Building the Kantorovich potential of four electrons on 8 sites of a face-centred cubic lattice

A finite lattice model has four electrons, at most one per site. With coordinates in units of 1/√2, the sites are A (1,1,0), B (1,0,1), C (0,1,1), D (2,1,1), E (1,2,1), F (0,0,2), G (1,1,2), H (1,0,3). The Coulomb pair energy 100/r is rounded to w = 100, 71, 58, 50, 45 at squared distances r² = 1, 2, 3, 4, 5. The mean occupations are ρ = A 0.45, B 0.85, C 0.55, D 0.35, E 0.75, F 0.25, G 0.6, H 0.2. A plan is a mixture of configurations (lists of occupied sites) with these means, and V is the least mean repulsion of any plan. No quantum state with these occupations has less.

The pair energies are
    B   C   D   E   F   G   H
A 100 100 100 100  58  71  45
B     100 100  71 100 100  71
C          71 100 100 100  58
D             100  58 100  58
E                  58 100  50
F                     100 100
G                         100

Given any potential u on the sites, call a configuration's repulsion minus its sum of u its net energy. If c is the lowest of the 70 net energies, averaging gives V ≥ c + Σ u_i ρ_i. Start from the potential of ρ less the one unit of charge nearest the site (its own first), rounded: u = A 261, B 272, C 281, D 265, E 255, F 235, G 287, H 175. The lowest is ADFG, with c = 487 − 261 − 265 − 235 − 287 = −561, so V ≥ −561 + 1053.15 = 492.15.

If every lowest configuration has at most k electrons in a set S, but ρ(S) > k, raising u on S by δ gains δ(ρ(S) − k), until a fuller configuration ties. Each step scans many sets for an S with a large gain. It lists the configurations that are lowest, then one that ties with them soonest and its present net energy.
1. S = B has ρ = 0.85 but gets none from ADFG. BDEF has 1 there, at 487 − 272 − 265 − 255 − 235 = −540, so δ = 21. Now u = (261, 293, 281, 265, 255, 235, 287, 175), c = −561, V ≥ 510.
2. S = CEG has ρ = 1.9 but gets 1 from ADFG, BDEF. BCDG has 2 there, at 571 − 293 − 281 − 265 − 287 = −555, so δ = 6. Now u = (261, 293, 287, 265, 261, 235, 293, 175), c = −567, V ≥ 515.4.
3. S = ACE has ρ = 1.75 but gets 1 from ADFG, BCDG, BDEF. ABEG has 2 there, at 542 − 261 − 293 − 261 − 293 = −566, so δ = 1. Now u = (262, 293, 288, 265, 262, 235, 293, 175), c = −568, V ≥ 516.15.
4. S = CEFG has ρ = 2.15 but gets 2 from ABEG, ADFG, BCDG, BCEH, BDEF. AEFG has 3 there, at 487 − 262 − 262 − 235 − 293 = −565, so δ = 3. Now u = (262, 293, 291, 265, 265, 238, 296, 175), c = −574, V ≥ 516.6.
5. S = ABCF has ρ = 2.1 but gets 2 from ABEG, ADFG, AEFG, BCDG, BCEG, BCEH, BDEF. ABCG has 3 there, at 571 − 262 − 293 − 291 − 296 = −571, so δ = 3. Now u = (265, 296, 294, 265, 265, 241, 296, 175), c = −580, V ≥ 516.9.
6. S = ACDE has ρ = 2.1 but gets 2 from ABCG, ABEF, ABEG, ADFG, AEFG, BCDG, BCEG, BCEH, BDEF. ACDF has 3 there, at 487 − 265 − 294 − 265 − 241 = −578, so δ = 2. Now u = (267, 296, 296, 267, 267, 241, 296, 175), c = −584, V ≥ 517.1.

The lowest configurations can now be mixed into ρ, and such a plan attains the bound:
probability | configuration | repulsion | sum of u
0.2 | ABEG | 100 + 100 + 71 + 71 + 100 + 100 = 542 | 1126
0.2 | BCEH | 100 + 71 + 71 + 100 + 58 + 50 = 450 | 1034
0.15 | AEFG | 100 + 58 + 71 + 58 + 100 + 100 = 487 | 1071
0.15 | BCDG | 100 + 100 + 100 + 71 + 100 + 100 = 571 | 1155
0.1 | ABCG | 100 + 100 + 71 + 100 + 100 + 100 = 571 | 1155
0.1 | BCDE | 100 + 100 + 71 + 71 + 100 + 100 = 542 | 1126
0.1 | BDEF | 100 + 71 + 100 + 100 + 58 + 58 = 487 | 1071
Hence V = 0.2·542 + 0.2·450 + 0.15·487 + 0.15·571 + 0.1·571 + 0.1·542 + 0.1·487 = 517.1, which is 91.04 below the mean field, Σ_{i<j} w_ij ρ_i ρ_j ≈ 608.14. Relative to that 91.04, the gap was 27% initially, 7.8% after step 1, 1.0% after step 3 and 0.22% after step 5.